A one-dimensional cluster A₃B₃ with contact forces

The real line holds three bosons A of mass 1 and three bosons B of mass 9. H = Σpᵢ²/2mᵢ + Σgᵢⱼδ(xᵢ − xⱼ) over 15 pairs (ħ = 1), where g(AA) = 1, g(AB) = −4 and g(BB) = 1. Is A₃B₃ stable, and where is the bottom E of its spectrum?

Decimal bounds, including those on the margin of stability, are rounded outwards (lower ones down, upper ones up). Percentages come from the printed bounds.

A pair of reduced mass μ has the cusp exp(−κ|x|), with κ = −μg: κ(AA) = −1 × 1/2 = −1/2, κ(AB) = 4 × 9/10 = 18/5 and κ(BB) = −1 × 9/2 = −9/2. So AB is bound at −½ × 18/5 × 4 = −36/5.

Hall–Post: the internal kinetic energy is the sum of the pairs' relative ones with weights (mᵢ + mⱼ)/30, and each weight divides that pair's energy. Dropping the AA and BB repulsion leaves E ≥ −9 × (36/5)/(1/3) = −972/5 = −194.4000.

Barta: E is at least the least Hψ/ψ of any positive ψ. The product ψ of the 15 cusps cancels every δ, and decays in each gap at the rate a = Σκ of the pairs spanning it. With vᵢ = −∂ᵢ ln ψ/mᵢ, the ten orderings up to reflection have
ordering | a | v | Hψ/ψ = −Σ½mv² | probability, rounded to sum to 1
AAABBB | 49/5, 103/5, 162/5, 63/5, 9/5 | −49/5, −54/5, −59/5, 11/5, 6/5, 1/5 | −1022/5 | 0.0018
AABABB | 49/5, 103/5, 8, 63/5, 9/5 | −49/5, −54/5, 7/5, −23/5, 6/5, 1/5 | −662/5 | 0.0073
AABBAB | 49/5, 103/5, 8, 22/5, 9/5 | −49/5, −54/5, 7/5, 2/5, 13/5, 1/5 | −2986/25 | 0.0209
AABBBA | 49/5, 103/5, 8, 22/5, 49/5 | −49/5, −54/5, 7/5, 2/5, −3/5, 49/5 | −4138/25 | 0.0038
ABAABB | 49/5, 22/5, 8, 63/5, 9/5 | −49/5, 3/5, −18/5, −23/5, 6/5, 1/5 | −1834/25 | 0.0342
ABABAB | 49/5, 22/5, 8, 22/5, 9/5 | −49/5, 3/5, −18/5, 2/5, 13/5, 1/5 | −302/5 | 0.0978
ABABBA | 49/5, 22/5, 8, 22/5, 49/5 | −49/5, 3/5, −18/5, 2/5, −3/5, 49/5 | −2662/25 | 0.0180
ABBAAB | 49/5, 22/5, 8, 22/5, 9/5 | −49/5, 3/5, −2/5, 18/5, 13/5, 1/5 | −302/5 | 0.0978
BAAABB | 9/5, 22/5, 8, 63/5, 9/5 | −1/5, −13/5, −18/5, −23/5, 6/5, 1/5 | −682/25 | 0.1859
BAABAB | 9/5, 22/5, 8, 22/5, 9/5 | −1/5, −13/5, −18/5, 2/5, 13/5, 1/5 | −358/25 | 0.5325
The least value, in AAABBB, proves E ≥ −1022/5 = −204.4000. The probabilities go as 1/Πa, and averaging with their unrounded values gives E ≤ −33.3956.

The v need not be a gradient. Squaring ∂ᵢ + mᵢvᵢ proves E ≥ −max Σ½mv² whenever the separation speeds of two neighbours, before and after their exchange, add up to at least −2g: −2 for AA, 8 for AB and −2 for BB. The optimum rounds to this, with v reversed and negated in mirror images.
ordering | v | Σ½mv²
AAABBB | −6.26, −7.26, −8.26, 1.71, 0.71, 0 | 95.4883
AABABB | −7.79, −8.79, −0.73, −2.7, 1.93, 0.93 | 95.67125
AABBAB | −7.77, −8.77, 0.2, −0.8, 2.57, 2.14 | 95.61355
AABBBA | −6.96, −7.96, 1.27, 0.27, −0.73, 7.7 | 95.53075
ABAABB | −8.53, −2.09, −2.15, −3.15, 2.32, 1.32 | 95.371
ABABAB | −8.99, −1.89, −2.86, 0.28, 2.81, 2.62 | 95.76495
ABABBA | −8.69, −1.41, −2.64, 1.36, 0.36, 8.55 | 95.64695
ABBAAB | −8.49, −0.74, −1.74, 3.12, 2.12, 2.84 | 95.53805
BAAABB | −3.17, −1.61, −2.61, −3.61, 2.52, 1.52 | 95.4118
BAABAB | −3.2, −2.3, −3.3, 0.7, 2.57, 2.82 | 95.46325
In AABBBA, for instance, AA has 2 × (−1) = −2, AB has 9.23 − 1.23 = 8 with ABABBA, BB has 2 × (−1) = −2 and BA has 8.43 − 0.43 = 8 with AABBAB. Hence E ≥ −95.76495.

For an upper bound, let the rate in a gap depend freely on the two groups that it separates: a = 8.4 for A–A₂B₃, 14.1 for B–A₃B₂, 17.6 for A₂–AB₃, 16 for AB–A₂B₂, 23.2 for B₂–A₃B, 27.5 for A₃–B₃ and 19.1 for A₂B–AB₂.
ordering | probability | v | Σ½mv² | contacts Σga
AAABBB | 0.0491 | −8.4, −9.2, −9.9, 43/90, 91/90, 47/30 | 143.3 | 8.4 + 17.6 − 110 + 23.2 + 14.1 = −46.7
AABABB | 0.0707 | −8.4, −9.2, −1/6, −4.1, 91/90, 47/30 | 101.8 | 8.4 − 70.4 − 76.4 − 92.8 + 14.1 = −217.1
AABBAB | 0.1025 | −8.4, −9.2, −1/6, 31/90, 1.9, 47/30 | 91.11 | 8.4 − 70.4 + 19.1 − 64 − 56.4 = −163.3
AABBBA | 0.1720 | −8.4, −9.2, −1/6, 31/90, 38/45, 8.4 | 116.7 | 8.4 − 70.4 + 19.1 + 16 − 33.6 = −60.5
ABAABB | 0.0777 | −8.4, −38/45, −3.1, −4.1, 91/90, 47/30 | 67.34 | −33.6 − 64 + 19.1 − 92.8 + 14.1 = −157.2
ABABAB | 0.1127 | −8.4, −38/45, −3.1, 31/90, 1.9, 47/30 | 56.68 | −33.6 − 64 − 76.4 − 64 − 56.4 = −294.4
ABABBA | 0.1892 | −8.4, −38/45, −3.1, 31/90, 38/45, 8.4 | 82.32 | −33.6 − 64 − 76.4 + 16 − 33.6 = −191.6
ABBAAB | 0.1127 | −8.4, −38/45, −31/90, 3.1, 1.9, 47/30 | 56.68 | −33.6 + 16 − 76.4 + 16 − 56.4 = −134.4
BAAABB | 0.0463 | −47/30, −1.9, −3.1, −4.1, 91/90, 47/30 | 41.71 | −56.4 + 16 + 19.1 − 92.8 + 14.1 = −100
BAABAB | 0.0671 | −47/30, −1.9, −3.1, 31/90, 1.9, 47/30 | 31.04 | −56.4 + 16 − 76.4 − 64 − 56.4 = −237.2
The unrounded entries give E ≤ −80.8885, and sums of 3, 8 and 24 such functions, which lack in–out correlation between identical particles, give −82.3290, −82.8845 and −83.3064 (1.3 s).

Against E ≤ −83.3064, relative gaps are 133% for Hall–Post, 145% for Barta and 15% for the unrounded v, whose bound is −95.5754 (40 ms). Dropping the AA repulsion lowers that to −106.963. Dropping the BB repulsion lowers that to −109.442. Uncertified, the optimum's multipliers (and the trial state) give probability 0.193 (0.198) to ABABBA, 0.275 (0.176) to AABBBA and 0.110 (0.109) to AABBAB, the trial state's three likeliest orderings, while ⟨δ⟩ is 3.55 (3.45) for AA, 5.84 (5.36) for AB and 2.82 (5.45) for BB.

The same bound on the fragments gives thresholds of at least −64.4373 for A + A₂B₃, at least −51.7518 for B + A₃B₂, at least −43.4647 for AB + A₂B₂, at least −32.4360 for A₂ + AB₃, at least −32.0555 for A₂B + AB₂, at least −17.0847 for B₂ + A₃B and 0 for A₃ + B₃. So A₃B₃ is stable, by at least 18.8691, or about 23% of |E|.